Weighted Anderson clusters for a spin-(½, 1, 1) Heisenberg strip with three sites, one square and one pendant spin per cell

Each cell n ∈ ℤ has spins aₙ, bₙ and cₙ of lengths ½, 1 and 1 (ħ = 1), and

H = Σₙ [aₙ·bₙ + aₙ·cₙ + cₙ·aₙ₊₂ + cₙ·cₙ₊₁].

Bound the ground-state energy per cell, e, by sharing each coupling among its copies in a finite cluster, equally and then optimally.

Gaps and percentage ranges come from the printed, rounded bounds, and the ranges are rounded outwards (lower ends down, upper ends up).

If the translates of K add up to H, then e is at least K's lowest level. All bounds are verified and rounded outwards. On the consecutive sites c₁, a₂, b₂, c₂, a₃ (written c₁…a₃), equal shares give

K = a₂·b₂ + a₂·c₂ + c₁·a₃ + c₁·c₂.

The sectors of K begin at −3.377 for total spin 0 (4 multiplets), −3.8802 for 1 (9), −2.596 for 2 (8), −0.471 for 3 (4) and 2.5 for 4 (1). So e ≥ −3.881.

On c₁…c₃, equal shares give

K = (1/2) (a₂·b₂ + a₃·b₃ + a₂·c₂ + a₃·c₃ + c₁·c₂ + c₂·c₃) + c₁·a₃.

The lowest sectors of K begin at −3.197 for total spin 0 (21 multiplets), −3.4934 for 1 (51), −3.408 for 2 (55) and −2.943 for 3 (39). So e ≥ −3.494.

The lowest multiplet has ⟨a₂·b₂⟩ = −0.91 and ⟨a₃·b₃⟩ = −0.52; ⟨a₂·c₂⟩ = −0.50 and ⟨a₃·c₃⟩ = −0.57; ⟨c₁·c₂⟩ = −1.38 and ⟨c₂·c₃⟩ = −1.50. To first order, moving part of a positive coupling to a copy with a higher mean raises the level, though the joint optimum need not follow this for every copy. Optimizing and rounding gives

K = a₃·b₃ + 0.25 a₂·c₂ + 0.75 a₃·c₃ + c₁·a₃ + 0.5 c₁·c₂ + 0.5 c₂·c₃.

The lowest sectors of K begin at −3.186 for total spin 0, −3.386 for 1, −3.386 for 2 and −3.386 for 3. So e ≥ −3.386. These shares leave b₂ out altogether. This cluster's −3.384 in the table below uses the shares before rounding.

Matrix-product states of bond dimension χ give e ≤ −2.870 (χ = 2), −3.100 (χ = 4), −3.129 (χ = 8), −3.138 (χ = 16), −3.140 (χ = 32) and −3.141 (χ = 48). For 8 of the 13 clusters tried, picked by their results, the table has the lower bound with equal shares, that level's total spin, and the bound with optimized shares. A gap is the distance to −3.141 as a fraction of |e| ≈ 3.141.

cluster | spins | states | equal shares | total spin | gap | optimized | gap | time
c₁…a₃ | 5 | 108 | −3.881 | 1 | 24% | −3.881 | 24% | 0.01 s
c₁…b₃ | 6 | 324 | −3.804 | 0 | 21% | −3.804 | 21% | 0.01 s
c₁…c₃ | 7 | 972 | −3.494 | 1 | 11% | −3.384 | 7.7% | 0.05 s
a₁…b₃ | 8 | 1944 | −3.683 | ½ | 17% | −3.647 | 16% | 0.08 s
c₁…a₄ | 8 | 1944 | −3.382 | 3/2 | 7.7% | −3.325 | 5.9% | 0.1 s
b₁…c₃ | 8 | 2916 | −3.494 | degenerate | 11% | −3.384 | 7.7% | 0.1 s
c₁…b₄ | 9 | 5832 | −3.385 | ½ | 7.8% | −3.322 | 5.8% | 0.5 s
c₁…c₄ | 10 | 17496 | −3.366 | ½ | 7.2% | −3.297 | 5.0% | 1 s

So −3.297 ≤ e ≤ −3.141. The lower bound comes from the row c₁…c₄, whose shares are listed below. Optimized, c₁…a₄ already beats the −3.366 of ten spins with equal shares. The cluster a₁…b₃, which cuts c₋₁·a₁, c₀·a₂, c₀·c₁ on the left and a₃·c₃, c₂·a₄, c₂·c₃ on the right, leaves an optimized gap of 0.506, which is 2.8 times the 0.184 of c₁…a₄, which cuts a₁·c₁, c₀·a₂, c₀·c₁ on the left and a₄·b₄, a₄·c₄, c₃·a₅, c₃·c₄ on the right. On c₁…a₄ optimizing gains 0.057. With the rest kept equal, reweighting aₙ·bₙ alone recovers 74% of the unrounded gain; aₙ·cₙ alone, 22%; cₙ·aₙ₊₂ alone, 3%; cₙ·cₙ₊₁ alone, under 0.1% (separate gains need not add up).

On c₁…c₄, the rounded shares below, listed from left to right, prove e ≥ −3.297. At the optimum, some state of the lowest level gives all copies of a term one mean. The means are uncertified.

term | copies' means at equal shares | new shares | common mean at the optimum | trial state
aₙ·bₙ | −0.90, −0.65, −0.67 | 0.12, 0.45, 0.43 | −0.750 | −0.766
aₙ·cₙ | −0.48, −0.53, −0.62 | 0.35, 0.39, 0.26 | −0.581 | −0.557
cₙ·aₙ₊₂ | −0.74, −0.63 | 0.37, 0.63 | −0.618 | −0.557
cₙ·cₙ₊₁ | −1.40, −1.22, −1.56 | 0.39, 0.47, 0.14 | −1.348 | −1.261

The classical energy is −2.5, so fluctuations deepen it by 25.6 to 31.9%. Linear spin-wave theory gives −3.1047, above [−3.297, −3.141].

With coupling J on cₙ·cₙ₊₁, the cluster c₁…c₃ has these rounded best shares. The upper bounds use χ ≤ 16.

J | equal-share bound | shares of aₙ·bₙ | aₙ·cₙ | cₙ·cₙ₊₁ | e ≥ | e ≤
0.25 | −2.449 | 0, 1 | 0.1, 0.9 | 0.1, 0.15 | −2.334 | −2.230
0.5 | −2.787 | 0, 1 | 0.25, 0.75 | 0.25, 0.25 | −2.684 | −2.521
1.5 | −4.218 | 0, 1 | 0.5, 0.5 | 0.75, 0.75 | −4.108 | −3.776
2 | −4.951 | 0, 1 | 0.5, 0.5 | 1, 1 | −4.829 | −4.428